Casimir bounds for spins 3/2 on a triangulated polyhedron with 10 vertices

All 10 sites have spin s = 3/2. H = Σ J Sᵢ·Sⱼ over 24 bonds:
J = 1 on the path 1–2–…–10, 1–3, 1–5, 2–5, 2–6, 2–8, 3–5, 3–8, 4–8, 4–10, 5–7, 5–10, 6–8, 7–9, 7–10, 8–10
Bound E₀, the lowest of its 1,048,576 energies, by splitting H into solvable pieces.

Bounds are rounded outwards (lower ones down, upper ones up). Gaps, the slack and its shares come from the printed numbers.

If H is a sum of pieces, E₀ is at least the sum of their lowest eigenvalues. S(A) sums the spins on the sites A, so S(A)² = Σ s(s+1) + 2Σ Sᵢ·Sⱼ. Two such spins of sizes a and b, coupled to c (written a ⊗ b → c), have S(A)·S(B) = [c(c+1) − a(a+1) − b(b+1)]/2. Images are under the 4 symmetries generated by (2 3)(4 6)(7 10) and (1 9)(2 7)(3 10)(5 8).

Minimizing each bond, E₀ ≥ −24×(3/2)×(3/2 + 1) = −90. That would need S₅·S(1,2,3,4,6,7,10) = −7×3.75 = −26.25, below its minimum −17.25.

A star is a site with some of its neighbours. A linear program shares the couplings among stars:
  0.5 S₅·S(1,2,3,4,6,7,10) ≥ −0.5×(3/2)×(21/2 + 1) = −8.625; likewise S₈·S(2,3,4,6,7,9,10)
  0.5 S₂·S(1,3,5,6,8) ≥ −0.5×(3/2)×(15/2 + 1) = −6.375; likewise S₃·S(1,2,4,5,8), S₇·S(5,6,8,9,10) and S₁₀·S(4,5,7,8,9)
  0.5 S₄·S(3,5,8,10) ≥ −0.5×(3/2)×(6 + 1) = −5.25; likewise S₆·S(2,5,7,8)
  0.5 S₁·S(2,3,5) ≥ −0.5×(3/2)×(9/2 + 1) = −4.125; likewise S₉·S(7,8,10)
Pairs in several pieces get their full J: 2×0.5 = 1 on 1–2, 1–5, 2–3, 2–5, 2–6, 2–8, 4–5 (and pairs equivalent by symmetry). So E₀ ≥ −2×8.625 − 4×6.375 − 2×5.25 − 2×4.125 = −61.5. No weights do better: ⟨Sᵢ·Sⱼ⟩ = −2.25 on 1–2, 1–3, 2–5, 2–8, 3–5, 3–8, 4–5, 4–8, 5–6, 5–7, 5–10, 6–8, 7–8, 7–9, 8–10, 9–10; −3.75 on 1–5, 8–9; −3 on 2–3, 2–6, 3–4, 4–10, 6–7, 7–10 obeys all such inequalities at this energy. But it makes S(1,2,3,5)² = 15 + 2×(−4×2.25 − 3.75 − 3) = −16.5, below its minimum 0.

Adding triangles and tetrahedra:
  0.5 S(1,2,3,5)² ≥ 0; likewise S(7,8,9,10)²
  0.5 S(2,6,8)² ≥ 0.5×(1/2)×(3/2) = 0.375; likewise S(3,4,8)², S(4,5,10)² and S(5,6,7)²
Subtract the squares' s(s+1) terms, 10×3.75 = 37.5. So E₀ ≥ 4×0.375 − 37.5 = −36. Bicliques such as S(5,8)·S(2,3,4,6,7,10) gain nothing.

S(A)², S(B)² and S(A)·S(B) commute, so mixed pieces are solvable too, bonded or not:
  (39/50) S₅·S(1,2,3,4,6,7,10) + (67/500) S(1,2,3,4,6,7,10)² is least at 3/2 ⊗ 7/2 → 2: (39/50)×(−27/4) + (67/500)×(63/4) = −6309/2000 [2 images]
  −(67/500) S₄·S(1,2,5,6,7) + (11/200) S(1,2,5,6,7)² is least at 3/2 ⊗ 3/2 → 3: −(67/500)×(9/4) + (11/200)×(15/4) = −381/4000 [4 images]
  −(67/250) S(2,3)·S(7,9,10) + (27/500) S(2,3)² + (89/500) S(7,9,10)² is least at 1 ⊗ 1/2 → 3/2: −(67/250)×(1/2) + (27/500)×2 + (89/500)×(3/4) = 43/400 [2 images]
  (61/250) S₄·S(3,5,8,10) + (11/200) S(3,5,8,10)² is least at 3/2 ⊗ 3 → 3/2: (61/250)×(−6) + (11/200)×12 = −201/250 [2 images]
  −(11/100) S(1,2)·S(4,7) + (83/1000) S(1,2)² − (3/250) S(4,7)² is least at 1 ⊗ 3 → 4: −(11/100)×3 + (83/1000)×2 − (3/250)×12 = −77/250 [4 images]
  −(67/500) S₄·S(1,2) + (1/20) S(1,2)² is least at 3/2 ⊗ 2 → 7/2: −(67/500)×3 + (1/20)×6 = −51/500 [4 images]
  −(11/100) S₂·S₇ ≥ −(11/100)×(3/2)×(3/2) = −99/400; likewise S₃·S₁₀
  −(11/50) S₅·S₈ ≥ −(11/50)×(3/2)×(3/2) = −99/200
Pairs in several pieces get their full J: 89/250 + 67/250 + 83/500 + 11/100 + 1/10 = 1 on 1–2; 67/250 + 11/100 − 11/100 − 2×67/500 = 0 on 1–4; 39/50 + 2×11/100 = 1 on 1–5, 2–5, 2–8; 67/250 + 11/100 − 11/100 − 67/250 = 0 on 1–7; 89/250 + 2×67/250 + 27/250 = 1 on 2–3; 2×67/250 − 3/125 − 11/100 − 3×67/500 = 0 on 2–4; 2×67/250 + 61/250 + 2×11/100 = 1 on 2–6; 2×67/250 + 3×11/100 − 3×11/100 − 2×67/250 = 0 on 2–7; 2×67/250 − 2×67/250 = 0 on 2–10; 39/50 + 61/250 + 11/100 − 67/500 = 1 on 4–5; 2×67/250 − 4×67/500 = 0 on 4–6; 2×11/100 − 11/50 = 0 on 5–8 (and pairs equivalent by symmetry). Subtract the squares' s(s+1) terms, (1417/250)×(15/4) = 4251/200. So E₀ ≥ −2×6309/2000 − 4×381/4000 + 2×43/400 − 2×201/250 − 4×77/250 − 4×51/500 − 2×99/400 − 99/200 − 4251/200 = −3996/125.

Any state's mean energy bounds E₀ from above. A collinear state with 2, 5, 7, 8 down frustrates 1–3, 2–5, 2–8, 3–4, 4–10, 5–7, 7–8, 9–10 and gives −16×2.25 + 8×2.25 = −18. In a coupled state Sᵢ acts as gᵢS(A) (projection theorem), with g = 1 at first. Joining A to B adds the energy K times the product S(A)·S(B), where K = Σ J gᵢgⱼ over the bonds between them:
  Align S(3,10) to 3: g = 1/2.
  Align S(5,8) to 3: g = 1/2.
  S₁ with S₂, 3/2 ⊗ 3/2 → 0: product (0 − 3.75 − 3.75)/2 = −3.75, K = 1, energy −3.75.
  S(3,10) with S₄, 3 ⊗ 3/2 → 5/2: product (8.75 − 12 − 3.75)/2 = −3.5, K = 2×1×(1/2) = 1, energy −3.5; g scales by (12 − 3.5)/8.75 = 34/35 and 1/35.
  S₇ with S₉, 3/2 ⊗ 3/2 → 0: product (0 − 3.75 − 3.75)/2 = −3.75, K = 1, energy −3.75.
  S(3,4,10) with S₆, 5/2 ⊗ 3/2 → 4: product (20 − 8.75 − 3.75)/2 = 3.75, K = 0, energy 0; g scales by (8.75 + 3.75)/20 = 5/8 and 3/8.
  S(3,4,6,10) with S(5,8), 4 ⊗ 3 → 1: product (2 − 20 − 12)/2 = −15, K = 4×1×(17/56)×(1/2) + 2×1×(1/56)×(1/2) + 2×1×(3/8)×(1/2) = 1, energy −15.
So E₀ ≤ −2×3.75 − 3.5 − 15 = −26, with S = 1 carried by S(3,4,5,6,8,10).

method | certified E₀ | relative gap to −28.678
24 bonds | ≥ −90.000 | 214%
+ 374 stars | ≥ −61.500 | 114%
+ 20 triangles and tetrahedra | ≥ −36.000 | 26%
+ 93 bicliques | ≥ −36.000 | 26%
21 pieces as above | ≥ −31.968 | 11%
best mixed pieces found (0.5 s) | ≥ −31.613 | 10%
SDP, ⟨O†O⟩ ≥ 0 for O linear in the spins (16 moments, <0.1 s) | ≥ −37.501 | 31%
SDP, O quadratic (308 moments, 0.3 s) | ≥ −29.842 | 4.1%
collinear | ≤ −18.000 | 37%
coupled | ≤ −26.000 | 9.3%
matrix-product state (80 multiplets kept, S = 1, 4 s) | ≤ −28.678 | 0

Uncertified ⟨Sᵢ·Sⱼ⟩, averaged over images, in the matrix-product state (coupled state in brackets): −2.14 (−1.88) on 1–2, 0.38 (0.00) on 1–5, 0.54 (0.00) on 2–3, −1.29 (−1.14) on 2–5, −1.66 (−0.88) on 2–6, −1.43 (−1.14) on 2–8, −1.11 (−1.47) on 4–5. The last split's slack, −28.678 + 31.968 = 3.29, divides among its pieces by how far their means in that state (from unrounded correlations) exceed their minima:
piece | mean | minimum | share with images
−0.11 S(1,2)·S(4,7) + 0.083 S(1,2)² − 0.012 S(4,7)² | −0.076 | −0.308 | 28%
−0.134 S₄·S(1,2,5,6,7) + 0.055 S(1,2,5,6,7)² | 0.09 | −381/4000 | 23%
−0.268 S(2,3)·S(7,9,10) + 0.054 S(2,3)² + 0.178 S(7,9,10)² | 0.47 | 0.1075 | 22%
−0.134 S₄·S(1,2) + 0.05 S(1,2)² | −0.033 | −0.102 | 8%
0.78 S₅·S(1,2,3,4,6,7,10) + 0.134 S(1,2,3,4,6,7,10)² | −3.02 | −3.1545 | 8%
0.244 S₄·S(3,5,8,10) + 0.055 S(3,5,8,10)² | −0.68 | −0.804 | 8%
−0.11 S₂·S₇ | −0.209 | −0.2475 | 2%
−0.22 S₅·S₈ | −0.474 | −0.495 | 1%